Exactly solvable pieces for the SU(6) Heisenberg model on the triangle-decorated face-centred cubic lattice, J = (1, 1)

SU(6) spins, each with six colours, sit on the infinite face-centred cubic lattice with an extra site joined to both ends of every bond. Its 3D cell has seven sites (A, B1 to B6), and A(1,0,0) is A shifted by (1,0,0) cells. Each cell's 18 bonds form two symmetry classes:
class 1, J₁ = 1: A–A(1,0,0), A–A(0,1,0), A–A(0,0,1), A–A(1,−1,0), A–A(1,0,1), A–A(0,1,1) (original bonds, making a connected net)
class 2, J₂ = 1: A–B1, A–B1(0,−1,−1), A–B2, A–B2(0,−1,0), A–B3, A–B3(−1,0,−1), A–B4, A–B4(−1,1,0), A–B5, A–B5(0,0,1), A–B6, A–B6(1,0,0) (making a connected net)
H = Σ J Pᵢⱼ counts each bond once, and Pᵢⱼ swaps two sites' colours. Bound the ground-state energy per site, e.

Decimal bounds are rounded outwards (lower ones down, upper ones up). Gaps and percentages come from the printed numbers.

Let pₖ be the mean of ⟨P⟩ over class k. The classes have 6/7 and 12/7 bonds per site, so e = (6/7)p₁ + (12/7)p₂. An operator inequality on a small piece, averaged over its symmetry copies, constrains p₁ and p₂ in any state. Minimizing e under such constraints gives a lower bound. A piece's sites are numbered as listed. The sum C of all swaps within a set equals Σ (column − row) over the boxes of its Young diagram, which has at most six rows, and subsets' diagrams combine by the Littlewood–Richardson rule. Diagrams are given by row lengths, in the order of the C terms.

Single bonds allow −1 ≤ p₁, p₂ ≤ 1, so e ≥ −18/7, with the optimum p = (−1, −1).

Stars.
(a) On the twelve-arm star {A, B1, B2, B3, B4, B5, B6, B2(0,−1,0), B5(0,0,1), B6(1,0,0), B1(0,−1,−1), B3(−1,0,−1), B4(−1,1,0)}, P₁₂+P₁₃+P₁₄+P₁₅+P₁₆+P₁₇+P₁₈+P₁₉+P₁,₁₀+P₁,₁₁+P₁,₁₂+P₁,₁₃ = C(1…13) − C(2…13) has minimum −5, at [3,3,2³,1] [3,3,2³] (C = −17, −12), [3³,2,1,1] [3³,2,1] (C = −14, −9), [4,2⁴,1] [4,2⁴] (C = −15, −10) and others, and next −4. Its twelve bonds of class 2 give 12p₂ ≥ −5, which the last optimum's −12 violates.
(b) On the 24-arm star {A, B1, B2, B3, B4, B5, B6, A(1,0,0), A(−1,0,0), A(0,1,0), A(0,−1,0), A(0,0,1), A(0,0,−1), B2(0,−1,0), B5(0,0,1), B6(1,0,0), A(1,−1,0), A(−1,1,0), A(1,0,1), A(−1,0,−1), A(0,1,1), A(0,−1,−1), B1(0,−1,−1), B3(−1,0,−1), B4(−1,1,0)}, the sum of the 24 swaps = C(1…25) − C(2…25) has minimum −5, at [5⁴,4,1] [5⁴,4] (C = −5, 0), [6,5,5,4,4,1] [6,5,5,4,4] (C = −1, 4), [6,5³,3,1] [6,5³,3] (C = 1, 6) and others, and next −4. Its twelve class-1 and twelve class-2 bonds give 12p₁ + 12p₂ ≥ −5, which the last optimum's −24 violates.
By (a) and (b), e = (1/14)(12p₂) + (1/14)(12p₁ + 12p₂) ≥ −5/14 − 5/14 = −5/7, now at p = (0, −5/12).

Simplices gain nothing, as p = (0, −5/12) still satisfies both inequalities kept for these pieces: 3p₁ ≥ −3, from equal weights on the triangle {A, A(1,0,0), A(0,0,−1)}; and p₁ + 2p₂ ≥ −3, from equal weights on the triangle {A, B1, A(0,1,1)}.

Complete multipartite pieces.
(c) On the complete bipartite graph of 2 + 5 sites {A, A(1,0,0), A(0,1,0), A(0,0,−1), B6(1,0,0), A(1,−1,0), A(1,0,1)}, P₁₃+P₁₄+P₁₅+P₁₆+P₁₇+P₂₃+P₂₄+P₂₅+P₂₆+P₂₇ = C(1…7) − C(3…7) − C(1,2) has minimum −8, at [2,1⁵] [2,1³] [1,1] (C = −14, −5, −1), and next −6, for example at [2,2,1³] [2,2,1] [1,1] (C = −9, −2, −1). Its bonds 1–3, 1–4, 1–6, 1–7, 2–3, 2–4, 2–6, 2–7 (class 1) and 1–5, 2–5 (class 2) give 8p₁ + 2p₂ ≥ −8, which the last optimum's −5/6 satisfies.
They gain nothing, as p = (0, −5/12) still satisfies all 5 inequalities kept for these pieces. The others aren't listed here.

Pieces with weighted inner bonds gain nothing, as p = (0, −5/12) still satisfies all 19 inequalities kept for these pieces, which aren't listed here.

Trial states give upper bounds.
A group of n sites, antisymmetrized in n colours, has P = −1 inside. Between groups of n and m sites with s colours in common, ⟨P⟩ = s/(nm).
Colour {A, B3, B5, B6, B4(−1,1,0)} with 1,2,3,4,5, {B1} with 6 and {B2} with 6, and repeat in every cell. Then p₁ = 1/5 and p₂ = (4 × (−1) + 4 × 0 + 4 × 1/5)/12 = −4/15, so e ≤ −2/7 < −0.2857.
Colour {A, B1, B2, B3, B4, B6} with 1,2,3,4,5,6 and {B5} with 1, and repeat in every cell. Then p₁ = 1/6 and p₂ = (5 × (−1) + 7 × 1/6)/12 = −23/72, so e ≤ −17/42 < −0.4047.
Random colours have e = 3/7, and the second state gains 5/6 on that.

Each row keeps the pieces above it, except in the last column. Gaps run from the exact fractions above to the −17/42 of the second state, relative to that gain.
pieces added | inequalities kept for these pieces (the strongest for each left side) | e ≥ | gap | e ≥ from these and single bonds
single bonds | 4 | −2.5715 | 260% | −2.5715
stars | 3 | −0.7143 | 37% | −0.7143
simplices | 2 | −0.7143 | 37% | −2.5715
complete multipartite pieces | 5 | −0.7143 | 37% | −2.3572
pieces with weighted inner bonds | 19 | −0.7143 | 37% | −2.2041
The last column also rests on:
  −p₁ + 4p₂ ≥ −3, from weights 2 (1–2, 1–3) and −1 (2–3) on the triangle {B1, A, A(0,1,1)}
  13p₁ + 4p₂ ≥ −13, from weights 2 (1–3, 1–4, 1–5, 1–6, 1–7, 2–3, 2–4, 2–5, 2–6, 2–7) and −3 (1–2) on the 7-site piece {A, A(1,0,0), A(0,1,0), A(0,0,−1), B6(1,0,0), A(1,−1,0), A(1,0,1)}
  for complete multipartite pieces, e = (3/2)p₂ + (3/28)(8p₁ + 2p₂) ≥ −3/2 − 6/7 = −33/14
  for pieces with weighted inner bonds, e = (33/98)(−p₁ + 4p₂) + (9/98)(13p₁ + 4p₂) ≥ −99/98 − 117/98 = −108/49
Of the inequalities kept in all rows together, 22 aren't printed above, as no bound in the table needs them.

So −0.7143 ≤ e ≤ −0.4047. The second state leaves slack 7/6 in (a) and 19/6 in (b). Multiplied by 1/14 and 1/14, that is 27% and 73% of the gap of 13/42. With e ≤ −17/42, single bonds and the lettered inequalities force −0.362 ≤ p₁ ≤ 0.362; −0.417 ≤ p₂ ≤ −0.055. Separable pairs have p₂ ≥ 0, so there are entangled bonds in class 2.

Varying J₂ alone also uses:
  12p₁ ≥ −5, from equal weights on the twelve-arm star {A, A(1,0,0), A(−1,0,0), A(0,1,0), A(0,−1,0), A(0,0,1), A(0,0,−1), A(1,−1,0), A(−1,1,0), A(1,0,1), A(−1,0,−1), A(0,1,1), A(0,−1,−1)}
The bound is then a broken line:
J₂ | optimal p | e ≥
0 to 1/2 | (−5/12, 0) | −5/14
1/2 to 2 | (0, −5/12) | −(5/7)J₂